Three spinless fermions in a box with two barriers, in one dimension

Three spinless fermions (ħ = m = 1) move in the continuum between hard walls at x = ±5, in the potential v(x) = 4χ[−2, −1] + 2χ[1, 2], where χ is 1 on its interval and 0 elsewhere. They have the Rydberg-dressed repulsion w(r) = 2/[1 + (r/2)⁶]. E is the lowest level, and E′ the second level.

Bounds, including those on one-particle levels, are rounded outwards (lower ones down, upper ones up). Tabulated gaps come from the printed numbers.

The lowest one-particle levels are:
orbital | free wavenumber | energy to first order in v | certified at least
1 | (1/10)π | 0.049 + 0.947 | 0.388
2 | (1/5)π | 0.197 + 0.773 | 0.435
3 | (3/10)π | 0.444 + 0.110 | 0.598
4 | (2/5)π | 0.790 + 0.967 | 1.518
5 | (1/2)π | 1.234 + 0.600 | 1.717
6 | (3/5)π | 1.777 + 0.355 | 2.247
Dropping w gives E ≥ 0.388 + 0.435 + 0.598 = 1.421.

A preliminary trial state gives E ≤ 1.86. Bazley's inequality w ≥ P[P(w + c)⁻¹P]⁻¹P − c holds for any projection P and shift c > 0. If P keeps the orbital products with energy under the cutoff 1.86 + 3c, all others stay at or above 1.86, and a finite matrix gives the bound. Projected singly, the pairs in the orbitals (1,2,3), even or odd under exchange, would trade means for harmonic means:
pair | number | ⟨w⟩ | 1/⟨1/(w + 0.2)⟩ − 0.2
(1,2) odd | 1 | 0.027 − 0.015 ≈ 0.012 | 0.006
(1,3) odd | 1 | 0.497 − 0.162 ≈ 0.335 | 0.150
(2,3) odd | 1 | 0.226 − 0.026 ≈ 0.200 | 0.098
First order is about 1.421 + 0.012 + 0.335 + 0.200 ≈ 1.968. The cutoff 2.46 keeps two states and gives 1.689. The best trial state's main configurations in the first eight orbitals have these uncertified weights.
orbitals | energy | in that matrix's lowest state | in the best trial state
(1,2,3) | 0.388 + 0.435 + 0.598 = 1.421 | 0.9981 | 0.9390
(2,3,4) | 0.435 + 0.598 + 1.518 = 2.551 | left out | 0.0373
(1,3,5) | 0.388 + 0.598 + 1.717 = 2.703 | left out | 0.0151
(2,4,6) | 0.435 + 1.518 + 2.247 = 4.200 | left out | 0.0016
(1,5,6) | 0.388 + 1.717 + 2.247 = 4.352 | left out | 0.0012
(2,3,5) | 0.435 + 0.598 + 1.717 = 2.750 | left out | 0.0008
(1,2,6) | 0.388 + 0.435 + 2.247 = 3.070 | left out | 0.0007
all others | – | 0.0019 | 0.0043

Rayleigh–Ritz gives upper bounds, and gaps are relative to w's effect, 0.435.
c | cutoff | states | lower | upper | gap | time
0.2 | 2.46 | 2 | 1.68 | 1.97 | 67% | 50 ms
0.5 | 3.36 | 10 | 1.825 | 1.878 | 12% | 50 ms
1 | 4.86 | 25 | 1.8506 | 1.8597 | 2.1% | 50 ms
2 | 7.86 | 73 | 1.8544 | 1.8567 | 0.53% | 60 ms
5 | 16.86 | 330 | 1.85579 | 1.85597 | 0.041% | 0.12 s
10 | 31.86 | 1043 | 1.85583 | 1.85595 | 0.028% | 0.83 s
At the fixed cutoff 16.86, c = 0.25 gives 1.85561, c = 2.5 gives 1.85576, c = 5 gives 1.85579 and c = 5.5 gives only the omitted states' 16.86 − 3 × 5.5 = 0.36. Altogether 1.85583 ≤ E ≤ 1.85595. Even without w, the enclosures of the orbital energies would leave a gap of 0.00015.

The same method encloses the other states.
state | bound without w | main orbitals and weight | lower | upper | minus E
second level | 2.341 | (2,3,4), 48% | 3.13155 | 3.13176 | [1.27560, 1.27593]
third level | 2.504 | (1,3,5), 67% | 3.25475 | 3.25496 | [1.39880, 1.39913]

Other repulsions give:
w | E | E′ − E
0.2/[1 + (r/2)⁶] | [1.47575, 1.47591] | [1.00784, 1.00817]
0.5/[1 + (r/2)⁶] | [1.55039, 1.55054] | [1.11499, 1.11534]
1/[1 + (r/2)⁶] | [1.66315, 1.66329] | [1.20006, 1.20042]
3/[1 + (r/2)⁶] | [2.01786, 2.01799] | [1.31943, 1.31980]